Densest packings on the lattice of A15 chains that avoid given separations

The infinite lattice of A15 chains has sites (0,2,−1), (2,−1,0), (2,1,0), (0,2,1), (−1,0,2), (1,0,2), repeated with periods (4,0,0), (0,4,0) and (0,0,4), with metric R² = x² + y² + z². Each site has an occupation n = 0 or 1. Pairs fall into symmetry classes, and no two particles may form a pair of an excluded class.

class | R² | example | pairs per site
1 | 4 | (2,−1,0) to (2,1,0) | 1
2 | 6 | (2,1,0) to (0,2,1) | 4
3 | 14 | (−2,1,0) to (1,0,2) | 8
4 | 16 | (−2,1,0) to (2,1,0), no site at its midpoint | 2
4′ | 16 | (2,−3,0) to (2,1,0), a site at its midpoint | 1
5 | 20 | (−2,−1,0) to (2,1,0) | 2
5′ | 20 | (−2,1,0) to (2,3,0) | 2
6 | 22 | (−2,3,0) to (1,0,2) | 4

Bound the greatest density θ of this hard-core gas, over all configurations, when the excluded classes are {1, 2, 3, 4, 4′}, {1, 2, 3, 4, 4′, 5}, {1, 2, 3, 4, 4′, 5, 5′} or {1, 2, 3, 4, 4′, 5, 5′, 6}.

An inequality that holds in every state of a small cluster can be averaged over all the cluster's symmetry images. That makes it a linear constraint on θ = ⟨n⟩ in any configuration, periodic or not. Below, a, b, c, … are the values on a cluster's sites, in order, and brackets give the classes of their pairs.

Excluding {1, 2, 3, 4, 4′}.
On the pair a (2,−1,0), b (2,1,0) [excluded], ⟨(1−a)(1−b)⟩ = 1 − 2θ ≥ 0. Hence θ ≤ 1/2.
On the triangle a (2,−1,0), b (2,1,0), c (1,0,2) [all pairs excluded], only one particle fits, so 1 − 3θ ≥ 0. Hence θ ≤ 1/3.
On a (0,2,−3), b (−1,0,−2), c (1,0,−2), d (3,0,−2), e (0,−2,−1), f (0,2,−1), g (4,2,−1), k (−2,−1,0), l (2,−1,0), m (−2,1,0), o (2,1,0), p (2,3,0), r (0,−2,1), s (0,2,1), t (4,2,1), u (−1,0,2), v (1,0,2), w (3,0,2), β (0,2,3), add these lines, whose means follow the arrows:
  −(b + c + f + l + o + p + s + u + v) → −9θ
  bv + cu − (ag + tβ) → 0, in a further class 5, with R² = 20
  bp + pu − (dr + ew) → 0, in a further class 6, with R² = 22
  au + av + bβ + cβ − (dk + dm + kw + mw) → 0, in a further class 7, with R² = 30
Over 117 allowed states the least sum is −1, so 1 − 9θ ≥ 0. Hence θ ≤ 1/9.
With particles only where 2x − y + z ≡ 0 mod 6 (18-site cell, space group C2/c), θ = 1/9 is attained.

Excluding {1, 2, 3, 4, 4′, 5}.
On a (−1,0,−2), b (1,0,−2), c (0,−2,−1), d (0,2,−1), e (−2,−1,0), f (2,−1,0), g (−2,1,0), k (2,1,0), l (0,−2,1), m (0,2,1), o (−1,0,2), p (1,0,2) [all pairs excluded], only one particle fits, so 1 − 12θ ≥ 0. Hence θ ≤ 1/12.
With particles only at (0,2,1), with periods (4,4,0), (4,0,4), (0,4,4) (12-site cell, space group I-42m), θ = 1/12 is attained.

Excluding {1, 2, 3, 4, 4′, 5, 5′}. The bound θ ≤ 1/12 still holds.
With the same packing, θ = 1/12 is attained.

Excluding {1, 2, 3, 4, 4′, 5, 5′, 6}. The bound θ ≤ 1/12 still holds.
With the same packing, θ = 1/12 is attained.

excluded classes | sites in the largest cluster that the bound uses | upper bound | packing's density | gap relative to that density
{1, 2, 3, 4, 4′} | 19 | 1/9 | 1/9 | 0
{1, 2, 3, 4, 4′, 5} | 12 | 1/12 | 1/12 | 0
{1, 2, 3, 4, 4′, 5, 5′} | 12 | 1/12 | 1/12 | 0
{1, 2, 3, 4, 4′, 5, 5′, 6} | 12 | 1/12 | 1/12 | 0